An electron and two charges in a hard ellipse

Let r₁ and r₂ be the distances from z = −0.25 and z = 0.25 on the axis. An electron is kept to r₁ + r₂ < 1.5, with ψ = 0 on the boundary and H = −½∇² + 1/r₁ − 1/r₂, in effective atomic units. Enclose E, the lowest level that is even in y, in the continuum (y, z) plane.

Bounds are rounded outwards (lower ones down, upper ones up), as are the least and greatest ratios before they are added. Gaps come from the printed numbers.

Removing the wall and the repulsion gives E ≥ −2.

With ξ, η = (r₁ ± r₂)/0.5 and ψ = f(ξ)g(η), 2r₁r₂(H − ε)ψ/ψ = α(ξ) + β(η), where
  αf = (1 − ξ²)f″ − ξf′ − 0.125εξ²f,
  βg = (η² − 1)g″ + ηg′ + (0.125εη² − η)g.
For positive f and g that vanish at the wall, min α + min β ≥ 0 proves E ≥ ε, and max α + max β ≤ 0 proves E ≤ ε, since (H − ε)ψ/ψ then has one sign (Barta). Put ξ = 1 + 2t in f and η = 1 − 2t in g, with derivatives in t from now on. When a quotient's numerator and denominator are expanded in t^j(1 − t)^(n − j), it is a weighted mean of the ratios of their coefficients.

At ε = 3:
  αf = −(t + t²)f″ − (0.5 + t)f′ − (0.375 + 1.5t + 1.5t²)f, and a finite α needs f″(1) = −(3/4)f′(1),
  f = (1 − t)(10 − t − t²) = 10 − 11t + t³,
  α = (1.75 + 1.875t − 4.125t² + 3t³ + 1.5t⁴)/(10 − t − t²),
  with ratios 1.75/10 ≈ 0.1750, 8.875/39 ≈ 0.2276, 12/56 ≈ 0.2143, 7.375/35 ≈ 0.2107, 4/8 ≈ 0.5000.
  βg = −(t − t²)g″ − (0.5 − t)g′ − (0.625 − ½t − 1.5t²)g,
  g = 57 − 52t − 2t² + 10t³ − 2t⁴,
  β = (−9.625 + 15t − 22.25t² + 32.75t³ − 28.75t⁴ + 14t⁵ − 3t⁶)/(57 − 52t − 2t² + 10t³ − 2t⁴),
  with ratios −9.625/57 ≈ −0.1689, −42.75/290 ≈ −0.1474, −91.625/593 ≈ −0.1545, −98.75/622 ≈ −0.1588, −58.375/351 ≈ −0.1663, −17/100 ≈ −0.1700, −1.875/11 ≈ −0.1705.
Since 0.175 − 0.171 > 0, E ≥ 3.

At ε = 3.4:
  αf = −(t + t²)f″ − (0.5 + t)f′ − (0.425 + 1.7t + 1.7t²)f,
  f = (1 − t)(10 − t − t²) = 10 − 11t + t³,
  α = (1.25 − 0.075t − 5.875t² + 3.4t³ + 1.7t⁴)/(10 − t − t²),
  with ratios 1.25/10 ≈ 0.12500, 4.925/39 ≈ 0.12628, 1.4/56 ≈ 0.02500, −3.575/35 ≈ −0.10214, 0.4/8 ≈ 0.05000.
  βg = −(t − t²)g″ − (0.5 − t)g′ − (0.575 − 0.3t − 1.7t²)g,
  g = 92 − 81t − 7t² + 17t³ − 3t⁴,
  β = (−12.4 + 14.175t − 19.375t² + 45.425t³ − 53.075t⁴ + 28t⁵ − 5.1t⁶)/(92 − 81t − 7t² + 17t³ − 3t⁴),
  with ratios −12.4/92 ≈ −0.13478, −60.225/471 ≈ −0.12787, −134.5/968 ≈ −0.13895, −138.325/1019 ≈ −0.13575, −77.3/576 ≈ −0.13420, −22.9/164 ≈ −0.13963, −2.35/18 ≈ −0.13056.
Since 0.1263 − 0.1278 < 0, E ≤ 3.4.

Polynomials fitted to flatten α and β do better, and are checked exactly. Numerical solutions guide the fits and each ε. The ranges are taken at ε ≈ E, and gaps are relative to the rise 5.22 above the free level for charge 1. Degree 2 gave no enclosure.
degree | range of α | range of β | lower | upper | relative gap | seconds
3 | 0.11 | 0.015 | 2.7 | 4.5 | 0.34 | 0.2
4 | 0.031 | 9.1e-4 | 3.11 | 3.36 | 0.048 | 0.1
6 | 5.8e-4 | 2.2e-6 | 3.2205 | 3.2249 | 8.4e-4 | 0.2
8 | 2.5e-5 | 1.9e-9 | 3.22266 | 3.22285 | 3.6e-5 | 0.2
11 | 1.5e-7 | 5.1e-13 | 3.2227557 | 3.2227569 | 2.3e-7 | 0.2
α and β approach the separation constants 0.1464 and −0.1464 (uncertified).

Varying the wall's ξ:
wall's ξ | lower | upper
2.4 | 6.4437 | 6.4438
3 | 3.2227 | 3.2228
3.8 | 1.4439 | 1.4440
4.6 | 0.6635 | 0.6637